A donor in an anisotropic sheet and a parabolic channel

The masses along x and y are 1 and 5. In effective atomic units H = ½p_x² + 0.1p_y² + 0.1y² − 1/r. Enclose E, the lowest level with odd parity under x → −x and even parity under y → −y, in the 2D continuum.

Bounds are rounded outwards (lower ones down, upper ones up), and each ε up to which W ≥ 0 is proved is rounded down. Gaps and percentages come from the printed numbers.

Without the attraction the spectrum starts at E₀ = 0.1, the zero-point energy of the well.

Lowering every inverse mass to 0.2 and dropping the harmonic term leaves a Coulomb level with n = 3/2, so E ≥ −1/(2·0.2·1.5²) ≥ −1.1112. The kinetic energy contains 0.1(p_x² + p_y²) and 0.4p_x². Each can take part of the charge, as a Coulomb problem in 2 and 1 dimensions with n ≥ 3/2 and 1. Shares in the ratio 0.45 : 0.8 give E ≥ −1/2.5 ≥ −0.4000. From above, the trial function r e^(−λr) with n, abs(m) = 3/2, 1 has ⟨H⟩ = 0.4λ² − (2/3)λ + 0.125/λ², and λ = 1.1 gives E ≤ −0.1460.

To prove E ≥ ε, show that H − ε has no negative eigenvalue. For a share t of the kinetic energy, write H − ε = [t(p² + λ²)/2 − 1/r] + W. The bracket is diagonal in the Sturmians, which are Coulomb functions with the common exponent λ and ⟨1/r⟩ = 1. Its entries are tλn − 1, with n = radial nodes + |m| + ½, so only the first few are negative. W is a sum of squares ‖Xψ‖². Projecting each Xψ on a few Sturmians can only lower it, and leaves a finite matrix (Bazley–Fox).

Take t = 0.2, λ = 1.8 and ε = −0.3241, so that W = 0.4p_x² + 0.1y² + 0.0001. Drop the last term, which is positive. Let c₁ to c₈ be ψ's coefficients on (n, abs(m)) = (3/2, 1), (5/2, 1), (7/2, 1), (7/2, 3), (9/2, 1), (9/2, 3), (11/2, 1), (11/2, 3). The bracket is nonnegative on all others, and on these it gives
  −0.46c₁² − 0.1c₂² + 0.26c₃² + 0.26c₄² + 0.62c₅² + 0.62c₆² + 0.98c₇² + 0.98c₈².
Projected on n ≤ 7/2, the term in p_x² adds
  0.7920(c₁ + (10√3/33)c₂ − (7√6/132)c₃ − (7√10/44)c₄ − (√10/44)c₅ − (√70/44)c₆)²
  + 0.9818(c₂ + (3√2/8)c₃ + (√30/120)c₄ − (√30/40)c₅ − (√210/40)c₆)²
  + 1.013(c₃ + (√15/45)c₄ + (√15/5)c₅ + (√105/45)c₆)²
  + 0.4200(c₄ + (√7/7)c₆)²
  + 0.3600(c₅)²
  + 0.3600(c₆)².
The term in y² adds
  0.03215(c₁ − √3 c₂ + (√6/2)c₃ − (7√10/10)c₄ − (√10/10)c₅ + (√70/10)c₆)²
  + 0.06430(c₂ − (3√2/2)c₃ + (7√30/30)c₄ + (3√30/10)c₅ − (√210/6)c₆ − (√5/5)c₇ + (√210/15)c₈)².
The sum has the diagonal 0.364, 1.26, 1.90, 1.15, 1.79, 1.65, 0.993, 1.04. Eliminating c₈ down to c₁ gives the pivots 1.04, 0.992, 1.62, 1.78, 1.11, 1.62, 0.889, 0.021. With no negative pivots, E ≥ −0.3241.

Now every square is projected on n ≤ N + 1 and abs(m) ≤ max abs(m) + 1. The upper bound is Rayleigh–Ritz's on n ≤ N, with its own λ, and both are checked in interval arithmetic.
N | max abs(m) | functions | λ | t | lower | upper | gap/binding | seconds, given λ
3/2 | 1 | 1 | 1.8 | 0.19 | −0.330 | −0.14 | 0.52 | 0.06
5/2 | 2 | 2 | 1.4 | 0.19 | −0.311 | −0.15 | 0.44 | 0.06
7/2 | 3 | 4 | 1.8 | 0.17 | −0.282 | −0.242 | 0.11 | 0.05
11/2 | 5 | 9 | 2 | 0.14 | −0.2704 | −0.2614 | 0.025 | 0.06
15/2 | 7 | 16 | 2 | 0.14 | −0.26799 | −0.2657 | 0.0062 | 0.07
21/2 | 10 | 30 | 2.5 | 0.1 | −0.26739 | −0.26682 | 0.0016 | 0.06
29/2 | 14 | 56 | 2.5 | 0.1 | −0.267228 | −0.267182 | 1.3e-4 | 0.05
41/2 | 18 | 108 | 3 | 0.073 | −0.2672144 | −0.2672105 | 1.1e-5 | 0.07
57/2 | 22 | 198 | 4 | 0.043 | −0.26721327 | −0.26721288 | 1.1e-6 | 0.1
81/2 | 28 | 378 | 5 | 0.028 | −0.267213164 | −0.267213143 | 5.7e-8 | 0.7
The binding energy obeys 0.367213143 ≤ E₀ − E ≤ 0.367213164, and relative gaps use its lower end. The earlier lower bounds fall short of the best upper one by 230% (heaviest mass), 36% (split charge) and 15% (the worked projection).

At N = 41/2 and ε = −0.2672144, W = 0.4635p_x² + 0.0635|p_y − iy|² + 0.0365y² + 0.0022144. Without the term in p_x², the bound is −2.3; without |p_y − iy|², the bound is −0.284; without y², the bound is −0.281.

Keeping only the lowest angular momenta, at N = 41/2 and the same λ, with t searched afresh:
max abs(m) | its weight in ψ at N = 81/2 (uncertified) | lower | upper
1 | 0.8307 | −0.300 | −0.15
3 | 0.1394 | −0.2751 | −0.243
5 | 0.0242 | −0.2691 | −0.2615
7 | 0.0045 | −0.26764 | −0.2658
9 | 9.3e-4 | −0.26732 | −0.26685

At N = 41/2 and λ = 3, a small t leaves more Sturmians with tλn < 1, and a large t makes W ≥ 0 fail sooner:
t | 1/(tλ) | W ≥ 0 is proved up to ε = | lower
0.007 | 47.6 | 0.0650 | none found
0.02 | 16.7 | 0.0000 | −0.2672144
0.04 | 8.33 | −0.1000 | −0.2672144
0.073 | 4.57 | −0.2650 | −0.2672144
0.13 | 2.56 | −0.5500 | −0.551

The best Ritz function's moments (uncertified), with the first trial's in brackets, are ⟨1/r⟩ ≈ 0.666 (0.733), ⟨x²⟩ ≈ 4.89 (3.10), ⟨y²⟩ ≈ 0.330 (1.03), ⟨p_x²⟩ ≈ 0.572 (0.907) and ⟨p_y²⟩ ≈ 0.800 (0.302).

Other levels, bounded the same way:
sector | level | lower | upper | level − E ≥ | ≤
even in x, even in y | 1 | −4.2012 | −4.1960 | −3.9340 | −3.9287

Varying the coefficient of y²:
coefficient of y² | E₀ | binding at least | at most
0.016 | 0.04 | 0.34006 | 0.34007
0.064 | 0.08 | 0.35981 | 0.35982
0.1 | 0.1 | 0.36721 | 0.36722
0.256 | 0.16 | 0.38377 | 0.38381